How much charge puts FH⁹⁺'s 1sσ level at −50?

An electron in ℝ³ has H = −½Δ − λ(9/r_A + 1/r_B) in atomic units, with A and B fixed 0.15 apart. 1sσ is the lowest level with axial angular momentum 0. We enclose the coupling λ at which its energy is −50.

Bounds are rounded outwards (lower ones down, upper ones up), and the denominator ⟨P·WP⟩ is rounded down. Gaps come from the printed bounds.

Put ξ = (r_A+r_B)/0.15, η = (r_B−r_A)/0.15 and ψ = e^(−0.75ξ)P(ξ,η). Times 2r_Ar_B, the equation becomes LP = λWP, with W = 1.5ξ + 1.2η ≥ 0.3 and
LP = −(ξ²−1)(P_ξξ − 1.5P_ξ) − 2ξ(P_ξ − 0.75P) − (1−η²)(P_ηη − 0.5625P) + 2ηP_η.
L is symmetric for the weight e^(−1.5ξ), under which ξ and η are independent, with ⟨ξ⟩ = 5/3, ⟨ξ²⟩ = 29/9, ⟨η²⟩ = 1/3, ⟨η⁴⟩ = 1/5, ⟨η⁶⟩ = 1/7, ⟨η⁸⟩ = 1/9 and ⟨η¹⁰⟩ = 1/11.

λ is the lowest eigenvalue of this problem, and Temple's bound needs a floor ρ under the second. The values of 1/λ are the eigenvalues of the attraction relative to −½Δ + 50. For one charge Z they are (1/10)Z times 1 (once), 1/2, 1/3, …, from hydrogen's levels at m = 0. By Weyl's inequality, the sum's second is at most A's second plus B's first. So 1/λ₂ ≤ (9/10)(1/2) + (1/10)(1), and ρ = 20/11 will do. Adding the two top ones already gives λ ≥ 1.

L acts as
L(1) = 0.5625 + 1.5ξ − 0.5625η²,
L(η) = 2.5625η + 1.5ξη − 0.5625η³,
L(η²) = −2 + 6.5625η² + 1.5ξη² − 0.5625η⁴,
L(η³) = −6η + 12.5625η³ + 1.5ξη³ − 0.5625η⁵,
so P = 17 + 11η + 4η² + η³ has LP = 1.5625 + 25.5ξ + 22.1875η + 16.5ξη + 16.6875η² + 6ξη² + 6.375η³ + 1.5ξη³ − 2.25η⁴ − 0.5625η⁵ and WP = 25.5ξ + 20.4η + 16.5ξη + 13.2η² + 6ξη² + 4.8η³ + 1.5ξη³ + 1.2η⁴.
Then ⟨P·LP⟩/⟨P·WP⟩ ≈ 1183.427/1136.275, the mean, is between 1.04149 and 1.0415, so λ ≤ 1.0415. The residual f = LP − 1.04WP is
1.5625 − 1.02ξ + 0.9715η − 0.66ξη + 2.9595η² − 0.24ξη² + 1.383η³ − 0.06ξη³ − 3.498η⁴ − 0.5625η⁵.
Averaged over η, f² is about 4.3165 − 4.7931ξ + 1.3767ξ², and its exact coefficients give ⟨f²⟩ ≤ 0.765. The variance is at most ⟨f²/W⟩/⟨P·WP⟩, and W ≥ 0.3 puts that under 0.765/(0.3×1136.275) ≤ 0.00225. Temple's bound, mean − variance/(ρ − mean), is λ ≥ 1.04149 − 0.00225/(20/11 − 1.0415) ≥ 1.0385.

Goerisch's device recovers what W ≥ 0.3 wastes: for any polynomial w, ⟨f²/W⟩ ≤ 2⟨fw⟩ − ⟨Ww²⟩ + ⟨(f−Ww)²⟩/0.3. From 2.55 at w = 0, the best w of degrees (0,1) in ξ and η gives 2.31 (λ ≥ 1.03887), (1,2) gives 0.813 (λ ≥ 1.04056), (1,4) gives 0.604 (λ ≥ 1.04080), (2,6) gives 0.359 (λ ≥ 1.04108) and (4,8) gives 0.288 (λ ≥ 1.04116).

At w = 0, dropping any term but the 17 from 17 + 11η + 4η² + η³ leaves only λ ≤ 1.14 without 11η, [0.79, 1.06] without 4η² and [1.027, 1.042] without η³.

Lehmann's method maximizes Temple's bound over all P of given degrees in ξ and η, still with ρ = 20/11. The small w has the same degrees as P, and the large w, which the gap refers to, one more in ξ and two more in η. Each row raises whichever degree turns out to help more.
degrees | λ ≥ (small w) | λ ≥ (large w) | λ ≤ | gap/λ | time
(0,0) | none | 0.861 | 1.150 | 28% | 1 ms
(0,1) | 0.922 | 1.021 | 1.050 | 2.8% | 3 ms
(0,2) | 1.0320 | 1.0394 | 1.0417 | 0.22% | 3 ms
(0,3) | 1.03913 | 1.04092 | 1.04149 | 0.055% | 4 ms
(1,3) | 1.04096 | 1.04124 | 1.04137 | 0.012% | 10 ms
(2,3) | 1.041182 | 1.041303 | 1.041357 | 0.0052% | 30 ms
(2,4) | 1.041299 | 1.041336 | 1.041354 | 0.0017% | 40 ms
(3,4) | 1.0413397 | 1.0413485 | 1.0413533 | 0.00046% | 70 ms
(4,4) | 1.0413484 | 1.0413514 | 1.0413532 | 0.00017% | 0.1 s

By scaling, charges 9 and 1 at the distance 0.15λ have the energy (−50)/λ². By the virial theorem, distance times energy falls as they part, so FH⁹⁺ at 0.15 has 1sσ above (−50)/1.041351 ≥ −48.02.